A random-field ferromagnet on the ruby lattice, repeating every 24 sites

The infinite ruby lattice has sites (−1,−1), (2,−1), (1,1), (3,1), (−1,2), (1,3), repeated with periods (5,0) and (0,5), with metric R² = x² + xy + y². Spins σ = ±1 have H = −Σ J σσ′ − Σ η σ, with bonds on the pairs at R² = 3 and those at 4. The couplings have periods (10,0) and (0,10). A cell's sites are a (−1,−1), b (2,−1), c (4,−1), d (7,−1), e (1,1), f (3,1), g (6,1), h (8,1), i (−1,2), j (4,2), k (1,3), l (6,3), m (−1,4), n (2,4), o (4,4), p (7,4), q (1,6), r (3,6), s (6,6), t (8,6), u (−1,7), v (4,7), w (1,8), x (6,8). Two letters name a bond, which may cross into the next cell. Unless listed, J = 1 and η = 0.

Sample 1: η = −1 on s; η = 1 on a, b, g, v, w; η = −3 on j, m, p; η = −4 on d.
Sample 2: η = −1 on r; η = 1 on l; η = −2 on p; η = 2 on c; η = −3 on h, o; η = −4 on w; η = 4 on t.
Sample 3: η = −1 on p; η = 1 on e, w; η = −2 on h; η = 2 on a, d, f, q; η = −3 on g, i, o, t; η = 3 on b, x; η = −4 on l.
Sample 4: η = −1 on d, f, n, x; η = 1 on i; η = −2 on c; η = 2 on l, t; η = −3 on e; η = 3 on g, j; η = 4 on u.

Bound each sample's ground-state energy per cell, E₀, over all configurations of the infinite lattice.

Per cell, E = −S + 2W, where S is the sum of the strengths |J| and |η|, and W is that sum over the broken (positive) terms. A path of bonds between opposite fields, written [a…b], must break a bond or an end's field. If such paths are weighted so that those through each term add to at most its strength, their total weight is at most W. Those tried here repeat no letter and have at most 6 terms.

Sample 1 has S = 67. Its shortest candidates have 3 terms ([ad], [dg], [gj], [sv]), and the best weights give W ≥ 3. Breaking ad, sv, g in every cell (a single letter is a field) would pay for these, but gives [aud] no break. Allowing up to 4, 5 terms (9, 49 candidates) gives 4, 5.
The certificate puts weight 1 on [ad], [gj], [sv], [bekm], [jnqw]. So E₀ ≥ −67 + 2·5 = −57.
Setting σ = −1 on the whole cell breaks a, b, g, v, w, so W = 5 and E₀ = −57. The shortest paths proved 60% of W.

Sample 2 has S = 68. Its shortest candidates have 3 terms ([hl], [lo], [lp]), and the best weights give W ≥ 1. Breaking l in every cell would pay for these, but gives [cbw] no break. Allowing up to 4, 5 terms (9, 30 candidates) gives 5, 7.
The certificate puts weight 1 on [hl], [cbw], [pmt], [cfjo], [psxt], [rvst], [tuqw]. So E₀ ≥ −68 + 2·7 = −54.
Setting σ = +1 only on t breaks mt, st, tu, tx, c, l, so W = 7 and E₀ = −54. The shortest paths proved 14% of W.

Sample 3 has S = 83. Its shortest candidates have 3 terms ([ah], [dg], [ei], [tx]), and the best weights give W ≥ 4. Breaking ah, dg, ei, tx in every cell would pay for these, but gives [aut] no break. Allowing up to 4, 5 terms (28, 110 candidates) gives 9, 12.
The certificate puts weight 1 on [ah], [dg], [tx], [bei], [fjg], [orw], [qut], [tsx], [bvsp], [ekmi], [fkno], [ojnq]. So E₀ ≥ −83 + 2·12 = −59.
Setting σ = −1 only on g, h, i, j, k, l, m, n, o, p, t breaks ah, dg, ei, ek, fj, fk, nq, or, ps, st, tu, tx, so W = 12 and E₀ = −59. The shortest paths proved 33% of W.

Sample 4 has S = 72. Its shortest candidates have 3 terms ([dg], [du], [ei], [fj], [jn], [tx]), and the best weights give W ≥ 5. Breaking ei, fj, jn, tx, d in every cell would pay for these, but gives [gdx] no break. Allowing up to 4, 5 terms (24, 74 candidates) gives 6, 9.
The certificate puts weight 1 on [dg], [ei], [efj], [lon], [udx], [cxtu], [cvst], [ekmt], [fknj]. So E₀ ≥ −72 + 2·9 = −54.
Setting σ = +1 on the whole cell breaks c, d, e, f, n, x, so W = 9 and E₀ = −54. The shortest paths proved 56% of W.

All this took 0.2 s, with the cell's paths already listed.